Ground-state phase diagram of the 4-state Potts model on the kagome lattice

The infinite kagome lattice consists of the integer points (x, y) with x and y not both even, with metric R² = x² + xy + y². Each site has one of 4 colours s, and H = Σ J δ(sᵢ, sⱼ), counting each pair once, with couplings labelled by symmetry class.

class | R² | example | pairs per site
1 | 1 | (1,0) to (0,1) | 2
2 | 3 | (−1,0) to (0,1) | 2
3 | 4 | (0,1) to (2,1), a site at its midpoint | 2

Bound the ground-state energy per site, E₀, for all real J₁, J₂ and J₃.

With spatial averages P = ⟨δ(sᵢ, sⱼ)⟩, the energy per site is E = 2J₁P₁ + 2J₂P₂ + 2J₃P₃. An inequality that holds in every state of a small cluster can be averaged over all the cluster's symmetry images. That makes it a linear constraint on these moments in any configuration, periodic or not. Below, a, b, c, … are the values on a cluster's sites, in order, and brackets give the classes of their pairs.

On the straight row a (0,1), b (1,1), c (2,1) [ab, bc in class 1; ac in 3], weights 1, −1, 1 give ⟨Σ N²⟩ = 3 − 4P₁ + 2P₃ ≥ 1, or L₁ = 1 − 2P₁ + P₃ ≥ 0. Here N is the total weight of the sites of one colour, and 4 integers with a given sum have the least Σ N² when as equal as possible.
On the triangle a (1,0), b (−1,1), c (0,1) [ac, bc in 1; ab in 2], weights 1, 1, −1 give ⟨Σ N²⟩ = 3 − 4P₁ + 2P₂ ≥ 1, or L₂ = 1 − 2P₁ + P₂ ≥ 0.
On (1,0), (0,1), (2,1) [ab in 1; ac in 2; bc in 3], weights −1, 1, 1 give ⟨Σ N²⟩ = 3 − 2P₁ − 2P₂ + 2P₃ ≥ 1, or L₃ = 1 − P₁ − P₂ + P₃ ≥ 0.
On the sites of L₃, weights 1, −1, 1 give ⟨Σ N²⟩ = 3 − 2P₁ + 2P₂ − 2P₃ ≥ 1, or L₄ = 1 − P₁ + P₂ − P₃ ≥ 0.
On the sites of L₃, weights 1, 1, −1 give ⟨Σ N²⟩ = 3 + 2P₁ − 2P₂ − 2P₃ ≥ 1, or L₅ = 1 + P₁ − P₂ − P₃ ≥ 0.
On a (1,0), b (0,1), c (1,1), d (2,1), e (1,2) [ab, ac, bc, cd, ce, de in 1; ad, be in 2; ae, bd in 3], unit weights give ⟨Σ N²⟩ = 5 + 12P₁ + 4P₂ + 4P₃ ≥ 4+1+1+1, or L₆ = −1 + 6P₁ + 2P₂ + 2P₃ ≥ 0.
On a (2,−1), b (1,0), c (3,0), d (0,1), e (1,1), f (2,1), g (1,2), with [ab] for δ(a, b), add these lines, whose means follow the arrows:
  −([bd] + [de] + [eg] + [fg]) − 2([ab] + [cf]) − 3([be] + [ef]) → −14P₁
  4([ae] + [bf] + [ce]) + 2[ac] → 14P₂
  −2([ad] + [bg] + [cg] + [df]) → −8P₃
Over 4⁷ states the least sum is −10, so L₇ = 5 − 7P₁ + 7P₂ − 4P₃ ≥ 0.

These, with the obvious P₁ ≥ 0, P₂ ≥ 0 and P₃ ≥ 0, enclose a polytope with 11 vertices. As E is linear, its least value at a vertex bounds E₀ from below.

vertex | k with Lₖ = 0 | P₁ | P₂ | P₃ | E
I | 1, 2, 3, 4, 5 | 1 | 1 | 1 | 2J₁ + 2J₂ + 2J₃
II | 4, 5 | 0 | 0 | 1 | 2J₃
III | 2, 4, 7 | 2/3 | 1/3 | 2/3 | (4J₁ + 2J₂ + 4J₃)/3
IV | 4, 7 | 1/3 | 0 | 2/3 | (2J₁ + 4J₃)/3
V | 1, 2 | 1/2 | 0 | 0 | J₁
VI | 3, 5 | 0 | 1 | 0 | 2J₂
VII | 6 | 0 | 0 | 1/2 | J₃
VIII | 1, 3 | 1/2 | 1/2 | 0 | J₁ + J₂
IX | 6 | 0 | 1/2 | 0 | J₂
X | 6 | 1/6 | 0 | 0 | J₁/3
XI | 2, 7 | 1/2 | 0 | 3/8 | (4J₁ + 3J₃)/4

Periodic structures realize these:
I: colour 1 everywhere.
II: colour 1 at (0,1); colour 2 at (1,0); otherwise colour 3, with periods (2,0), (0,2) (3-site cell).
III: colour 1 where y ≡ 1 mod 4; otherwise colour 2 (6-site cell).
IV: colour 1 where y ≡ 1 mod 4; colour 2 for 0, 2; otherwise colour 3 (6-site cell).
V: colour 1 at (3,0), (0,1), (1,3); colour 2 at (1,1), (2,1), (1,2); otherwise colour 3, with periods (2,2), (−2,4) (9-site √3×√3 cell).
VI: colour 1 where x − y ≡ 0 mod 3; colour 2 for 1; otherwise colour 3 (9-site √3×√3 cell).
VII: colour 1 where 3x + y ≡ 1 mod 6; colour 2 for 5; colour 3 for 3; otherwise colour 4 (9-site cell).
VIII: colour 1 at (1,0), (3,0), (0,1), (1,1), (0,3), (3,3); otherwise colour 2, with periods (4,0), (0,4) (12-site 2×2 cell).
IX: colour 1 at (0,1), (1,2), (3,3); colour 2 at (3,0), (1,1), (2,3); colour 3 at (2,1), (3,2), (1,3); otherwise colour 4, with periods (4,0), (0,4) (12-site 2×2 cell).
X: colour 1 at (0,−1), (3,−1), (3,0), (5,0), (7,0), (0,1), (0,3), (3,3), (1,5); colour 2 at (2,−1), (−1,0), (1,0), (3,1), (6,1), (−2,3), (1,3), (1,4), (1,7); colour 3 at (1,−1), (−1,1), (4,1), (7,1), (−1,2), (1,2), (3,2), (0,5), (0,7); otherwise colour 4, with periods (4,4), (−4,8) (36-site 2√3×2√3 cell).

No structure was found for XI, so the bounds do not meet everywhere. At J₁ = −2, J₂ = 2, J₃ = −1, for example, XI and IV give −11/4 ≤ E₀ ≤ −8/3, a gap of 1.3% of the range of the realized vertices' energies, −8/3 to 4. A realized vertex is a ground state wherever no adjacent vertex (in brackets) is lower, for example:
IV: J₃ ≥ J₁ (II), J₁ + J₂ ≥ 0 (III), 4J₁ ≥ 7J₃ (XI).
V: J₁ + 2J₂ + 2J₃ ≥ 0 (I), J₂ ≥ 0 (VIII), J₁ ≤ 0 (X), J₃ ≥ 0 (XI).
VI: J₁ + J₃ ≥ 0 (I), J₃ ≥ J₂ (II), J₁ ≥ J₂ (VIII), J₂ ≤ 0 (IX).
VII: J₃ ≥ 0 (II), J₂ ≥ J₃ (IX), J₁ ≥ 3J₃ (X).
VIII: J₁ + J₂ + 2J₃ ≥ 0 (I), J₂ ≤ 0 (V), J₂ ≥ J₁ (VI).
IX: J₂ ≥ 0 (VI), J₃ ≥ J₂ (VII), J₁ ≥ 3J₂ (X).
X: J₁ ≥ 0 (V), 3J₃ ≥ J₁ (VII), 3J₂ ≥ J₁ (IX).

The last table starts from the box in which each moment has its own range, and admits the Lₖ by cluster size. It counts the region's vertices and those that a structure realizes. The searches whose results were kept took 0.2 s.

inequalities | vertices | realized | relative volume
none | 8 | 3 | 2.45
up to 3 sites | 7 | 5 | 1.02
up to 5 sites | 9 | 8 | 1.003
up to 7 sites | 11 | 10 | 1.000